Ising model on the triangular lattice, with J₁, J₂, J₃, J₄, J₅ and h

The infinite triangular lattice consists of the integer points (x, y), with metric R² = x² + xy + y². Each site has a spin σ = ±1, and H = Σ J σᵢσⱼ − Σ h σᵢ, counting each pair once, with couplings labelled by symmetry class.

class | R² | example | pairs per site
1 | 1 | (0,0) to (1,0) | 3
2 | 3 | (0,0) to (1,1) | 3
3 | 4 | (0,0) to (2,0) | 3
4 | 7 | (0,0) to (2,1) | 6
5 | 9 | (0,0) to (3,0) | 3

Bound the ground-state energy per site, E₀, for (J₁, J₂, J₃, J₄, J₅, h) = (3, −2, 1, −1, 1, 2), (20, 6, 6, −5, −3, 61), (10, 7, 9, −2, −11, 5) and (10, 5, 6, 10, 8, 260).

With spatial averages M = ⟨σ⟩ and C = ⟨σᵢσⱼ⟩, the energy per site is E = 3J₁C₁ + 3J₂C₂ + 3J₃C₃ + 6J₄C₄ + 3J₅C₅ − hM. An inequality that holds in every state of a small cluster can be averaged over all the cluster's symmetry images. That makes it a linear constraint on these moments in any configuration, periodic or not. Below, a, b, c, … are the values on a cluster's sites, in order, and brackets give the classes of their pairs. Each step adds a constraint that the last optimum violates, and minimizes E again. The steps were picked from a wider search, with the final certificate known.

For (3, −2, 1, −1, 1, 2), E = −2M + 9C₁ − 6C₂ + 3C₃ − 6C₄ + 3C₅. Term by term, E ≥ −29 at the moments (M, C₁, C₂, C₃, C₄, C₅) = (1, −1, 1, −1, 1, −1).
On the pair a (0,0), b (3,0) [in class 5], L₁ = ⟨(1−a)(1−b)⟩ = 1 − 2M + C₅ ≥ 0. It was −2 at the last optimum; now linear programming gives E ≥ −27 at (0, −1, 1, −1, 1, −1).
On the triangle a (0,0), b (1,0), c (2,1) [ab in class 1; bc in 2; ac in 4], ⟨(a+b−c)²⟩ = 3 + 2C₁ − 2C₂ − 2C₄ ≥ 1, as the sum is odd, so L₂ = 1 + C₁ − C₂ − C₄ ≥ 0. It was −2; now E ≥ −15 at (0, −1, 1, −1, −1, −1).
On (0,0), (2,0), (0,2) [all pairs in class 3], (a+b+c)² ≥ 1 gives L₃ = 1 + 3C₃ ≥ 0. It was −2; now E ≥ −13 at (0, −1, 1, −1/3, −1, −1).
On (0,0), (1,0), (0,1) [all pairs in class 1], (a+b+c)² ≥ 1 gives L₄ = 1 + 3C₁ ≥ 0. It was −2; now E ≥ −11 at (0, −1/3, 1, −1/3, −1/3, −1).
On (0,0), (3,0), (1,1) [ac, bc in 2; ab in 5], (a+b−c)² ≥ 1 gives L₅ = 1 − 2C₂ + C₅ ≥ 0. It was −2, but (0, −1/3, 0, −1/3, 2/3, −1) still reaches −11.
On (0,0), (2,1), (1,2) [bc in 1; ab, ac in 4], (b+c−a)² ≥ 1 gives L₆ = 1 + C₁ − 2C₄ ≥ 0. It was −2/3; now E ≥ −29/3 at (1/3, −1/3, 1/3, −1/3, 1/3, −1/3).
On the centred triangle a (0,0), b (3,0), c (1,1), d (0,3) [ac, bc, cd in 2; ab, ad, bd in 5], ⟨(a+b−c+d−1)²⟩ = 5 − 4M − 6C₂ + 6C₅ ≥ 1, so L₇ = 2 − 2M − 3C₂ + 3C₅ ≥ 0. It was −2/3; now E ≥ −9 at (1/2, −1/3, 1/3, −1/3, 1/3, 0).
The certificate is E + 9 = 3L₂ + L₃ + (3/2)L₄ + (3/2)L₆ + L₇, in which no term is negative. From above, a search of periodic cells suggests σ = −1 only where x − y ≡ 0, 1 mod 4 (4-site cell). Per cell 8 of 12, 4 of 12, 8 of 12, 8 of 24 and 8 of 12 pairs are antiparallel, and the moments are (0, −1/3, 1/3, −1/3, 1/3, −1/3), so E₀ = −9.
Relative to the ordering energy (a uniformly random configuration’s energy minus this one’s), 9, the gap went 222%, 200%, 67%, 44%, 22%, 22%, 7.4%, 0, and dropping one constraint reopens it to 22% (L₂), 22% (L₃), 33% (L₄), 22% (L₆) or 7.4% (L₇). The simpler choice of σ = −1 only where x − y ≡ 0 mod 3 (3-site √3×√3 cell) has moments (1/3, −1/3, 1, −1/3, −1/3, 1), so the certificate's nonzero terms are L₆ = 4/3 and L₇ = 4/3, and it lies (3/2)·(4/3) + 4/3 = 10/3 above the lower bound.

For (20, 6, 6, −5, −3, 61), E = −61M + 60C₁ + 18C₂ + 18C₃ − 30C₄ − 9C₅. With L₁ to L₇, E ≥ −124 at (1, −1/3, −1, −1/3, 1/3, 1).
On (0,0), (1,0) [in class 1], L₈ = ⟨(1−a)(1−b)⟩ = 1 − 2M + C₁ ≥ 0. It was −4/3; now E ≥ −250/3 at (1/3, −1/3, −1, −1/3, 1/3, 1).
On (1,0), (3,1), (0,2) [ac in 2; ab, bc in 4], (a−b+c)² ≥ 1 gives L₉ = 1 + C₂ − 2C₄ ≥ 0. It was −2/3; now E ≥ −220/3 at (1/3, −1/3, −1, −1/3, 0, 1).
On a (0,−1), b (−1,0), c (2,0), d (1,1), e (0,2) [ab, cd, de in 1; ce in 3; ac, ad, bd, be in 4; ae, bc in 5], ⟨(c+d+e−a−b)²⟩ = 5 + 6C₁ + 2C₃ − 8C₄ − 4C₅ ≥ 1, so L₁₀ = 2 + 3C₁ + C₃ − 4C₄ − 2C₅ ≥ 0. It was −4/3; now E ≥ −202/3 at (1/3, −1/3, −1, −1/3, 0, 1/3).
On a (0,0), b (1,0), c (2,0), d (0,1), e (1,1), f (0,2), add these lines, whose means follow the arrows:
  −3(a + b + c + d + e + f) → −18M
  ab + ad + bc + bd + be + ce + de + df + ef → 9C₁
  ae + bf + cd → 3C₂
  ac + af + cf → 3C₃
Over 2⁶ states the least sum is −7, so L₁₁ = 7 − 18M + 9C₁ + 3C₂ + 3C₃ ≥ 0. It was −6; now E ≥ −47 at (0, −1/3, −1, −1/3, 0, 1/3).
On the centred hexagon a (1,0), b (2,0), c (0,1), d (1,1), e (2,1), f (0,2), g (1,2), add:
  −2(a + b + c + d + e + f + g) → −14M
  ab + ac + ad + bd + be + cd + cf + de + df + dg + eg + fg → 12C₁
  ae + af + bc + bg + cg + ef → 6C₂
  ag + bf + ce → 3C₃
Over 2⁷ states the least sum is −5, so L₁₂ = 5 − 14M + 12C₁ + 6C₂ + 3C₃ ≥ 0. It was −6; now E ≥ −500/13 at (5/13, 1/13, 1/13, −1/3, 7/13, −5/39).
On a (1,0), b (2,0), c (3,0), d (0,1), e (3,1), f (0,2), g (2,2), k (0,3), l (1,3), add:
  ab + bc + df + eg + fk + gl → 6C₁
  ac + dk + el → 3C₃
  −(ae + ag + ak + bk + bl + cd + cf + cl + dg + dl + ef + ek) → −12C₄
  −(al + ck + de) → −3C₅
Over 2⁹ states the least sum is −6, so L₁₃ = 2 + 2C₁ + C₃ − 4C₄ − C₅ ≥ 0. It was −8/39; now E ≥ −948/25 at (9/25, −3/25, 23/75, −3/25, 11/25, −3/25).
On the sites of L₁₂, add:
  −3(a + b + c + e + f + g) − 6d → −24M
  2(ad + bd + cd + de + df + dg) + ab + ac + be + cf + eg + fg → 18C₁
  ae + af + bc + bg + cg + ef → 6C₂
  ag + bf + ce → 3C₃
Over 2⁷ states the least sum is −9, so L₁₄ = 3 − 8M + 6C₁ + 2C₂ + C₃ ≥ 0. It was −8/75; now E ≥ −264/7 at (3/7, 1/21, 1/21, 1/21, 11/21, 1/21).
The certificate is E + 264/7 = (3/7)L₆ + (12/7)L₁₀ + (8/7)L₁₁ + (25/14)L₁₂ + (39/7)L₁₃ + (27/14)L₁₄. Take σ = −1 only where 2x − y ≡ 0, 3 mod 7 (7-site √7×√7 cell). Per cell 10 of 21, 10 of 21, 10 of 21, 10 of 42 and 10 of 21 pairs are antiparallel, which matches the optimum, so E₀ = −264/7.
Relative to the ordering energy, 264/7, the gap went 229%, 121%, 94%, 79%, 25%, 2.0%, 0.55%, 0, and dropping one constraint reopens it to 4.3% (L₁₀), 5.5% (L₁₁), 4.3% (L₁₂), 2.0% (L₁₃) or 0.55% (L₁₄). Dropping just L₆ costs nothing. As C₁ = 1/21 − (10/7)L₆ − (5/7)L₁₀ − (10/21)L₁₁ − (2/7)L₁₂ + (10/7)L₁₃ + (11/7)L₁₄, any configuration within ε of E₀ has 1/21 − (10/3)ε ≤ C₁ ≤ 1/21 + (22/27)ε.

For (10, 7, 9, −2, −11, 5), E = −5M + 30C₁ + 21C₂ + 27C₃ − 12C₄ − 33C₅. With L₁ to L₁₄, E ≥ −468/7 at (−3/7, −1/3, −1, −1/3, −1/3, 1).
On (2,0), (0,1), (1,2) [all pairs in class 2], (a+b+c)² ≥ 1 gives L₁₅ = 1 + 3C₂ ≥ 0. It was −2; now E ≥ −380/7 at (−1/7, −1/3, −1/3, −1/3, −1/3, 1).
On the regular hexagon a (1,0), b (2,0), c (0,1), d (2,1), e (0,2), f (1,2), add:
  −(a + b + c + d + e + f) → −6M
  ab + ac + bd + ce + df + ef → 6C₁
  ad + ae + bc + bf + cf + de → 6C₂
  af + be + cd → 3C₃
Over 2⁶ states the least sum is −3, so L₁₆ = 1 − 2M + 2C₁ + 2C₂ + C₃ ≥ 0. It was −8/21; now E ≥ −160/3 at (−1/3, −1/3, −1/3, −1/3, −1/3, 1).
On a (2,−1), b (0,0), c (1,0), d (2,0), e (0,1), f (1,1), g (2,1), k (0,2), l (1,2), add:
  ac + ad + bc + be + cd + ce + cf + df + dg + ef + ek + fg + fk + fl + gl + kl → 16C₁
  ab + af + bf + cg + ck + de + dl + el + gk → 9C₂
  ae + ag + bd + bk + cl + dk + eg → 7C₃
  ak + al + bg + bl → 4C₄
Over 2⁹ states the least sum is −4, so L₁₇ = 4 + 16C₁ + 9C₂ + 7C₃ + 4C₄ ≥ 0. It was −8; now E ≥ −2656/57 at (5/57, 5/57, −1/3, −1/3, −1/57, 1).
On (0,0), (3,0), (0,2) [ac in 3; bc in 4; ab in 5], (a−b+c)² ≥ 1 gives L₁₈ = 1 + C₃ − C₄ − C₅ ≥ 0. It was −6/19; now E ≥ −380/9 at (1/9, −1/27, −1/3, −1/27, −1/27, 1).
The certificate is E + 380/9 = (25/27)L₁₀ + (7/6)L₁₅ + (5/2)L₁₆ + (25/18)L₁₇ + (374/27)L₁₈ + (467/27)(1 − C₅). Take σ = −1 only at (0,0), (2,0), (2,1), (0,2), with periods (3,0), (0,3) (9-site 3×3 cell). Per cell 14 of 27, 18 of 27, 14 of 27, 28 of 54 and 0 of 27 pairs are antiparallel, which matches the optimum, so E₀ = −380/9.
Relative to the ordering energy, 380/9, the gap went 58%, 29%, 26%, 10%, 0, and dropping one constraint reopens it to 2.6% (L₁₀), 3.7% (L₁₅), 0.75% (L₁₆), 26% (L₁₇) or 10% (L₁₈). The simpler choice of σ = −1 only where y ≡ 0 mod 3 (3-site cell) has moments (1/3, 1/9, −1/3, 1/9, 1/9, 1), so the certificate's nonzero term is L₁₇ = 4, and it lies (25/18)·4 = 50/9 above the lower bound.

For (10, 5, 6, 10, 8, 260), E = −260M + 30C₁ + 15C₂ + 18C₃ + 60C₄ + 24C₅. With L₁ to L₁₈, E ≥ −257 at (1, 1, 1, −1/3, −1, 1).
On (0,0), (2,1) [in class 4], L₁₉ = ⟨(1−a)(1−b)⟩ = 1 − 2M + C₄ ≥ 0. It was −2; now E ≥ −133 at (2/3, 7/9, −1/3, −1/3, 1/3, 1/3).
On (0,0), (2,0) [in class 3], L₂₀ = ⟨(1−a)(1−b)⟩ = 1 − 2M + C₃ ≥ 0. It was −2/3; now E ≥ −383/3 at (2/3, 5/9, −1/3, 1/3, 1/3, 1/3).
On a (0,−1), b (2,−1), c (−1,0), d (0,0), e (1,0), f (2,0), g (0,1), k (−1,2), l (0,2), add:
  −6(a + b + c + d + e + f + g + k + l) → −54M
  ac + ad + be + bf + cd + de + dg + ef + eg + gk + gl + kl → 12C₁
  ae + bd + cg + dk + el + fg → 6C₂
  ab + ag + bg + ce + ck + df + dl + ek + fl → 9C₃
  af + ak + bc + bl + cl + fk → 6C₄
  al + bk + cf → 3C₅
Over 2⁹ states the least sum is −22, so L₂₁ = 22 − 54M + 12C₁ + 6C₂ + 9C₃ + 6C₄ + 3C₅ ≥ 0. It was −10/3; now E ≥ −367/3 at (2/3, 1/3, −1/3, 1, 1/3, 1/3).
On (0,0), (1,1) [in class 2], L₂₂ = ⟨(1−a)(1−b)⟩ = 1 − 2M + C₂ ≥ 0. It was −2/3; now E ≥ −1085/9 at (7/9, 5/9, 5/9, 5/9, 5/9, 5/9).
On a (0,0), b (1,0), c (2,0), d (3,0), e (0,1), f (1,1), g (2,1), k (0,2), l (1,2), m (0,3), add:
  −7(a + b + c + d + e + f + g + k + l + m) → −70M
  ab + ae + bc + be + bf + cd + cf + cg + dg + ef + ek + fg + fk + fl + gl + kl + km + lm → 18C₁
  af + bg + bk + ce + cl + df + el + fm + gk → 9C₂
  ac + ak + bd + bl + ck + dl + eg + em + gm → 9C₃
  ag + al + bm + cm + de + dk → 6C₄
  ad + am + dm → 3C₅
Over 2¹⁰ states the least sum is −29, so L₂₃ = 29 − 70M + 18C₁ + 9C₂ + 9C₃ + 6C₄ + 3C₅ ≥ 0. It was −4/9; now E ≥ −839/7 at (5/7, 3/7, 13/21, 3/7, 3/7, 3/7).
The certificate is E + 839/7 = (132/7)L₁ + (348/7)L₁₉ + (18/7)L₂₀ + (1/7)L₂₁ + (11/7)L₂₃. Take σ = −1 only where x − y ≡ 0 mod 7 (7-site cell). Per cell 6 of 21, 4 of 21, 6 of 21, 12 of 42 and 6 of 21 pairs are antiparallel, which matches the optimum, so E₀ = −839/7.
Relative to the ordering energy, 839/7, the gap went 114%, 11%, 6.5%, 2.1%, 0.58%, 0, and dropping one constraint reopens it to 4.8% (L₁), 63% (L₁₉), 0.54% (L₂₀), 0.20% (L₂₁) or 0.58% (L₂₃). The simpler choice of σ = +1 everywhere has moments (1, 1, 1, 1, 1, 1), so the certificate's nonzero terms are L₂₁ = 4 and L₂₃ = 4, and it lies (1/7)·4 + (11/7)·4 = 48/7 above the lower bound.

The searches whose results were kept took 2 s.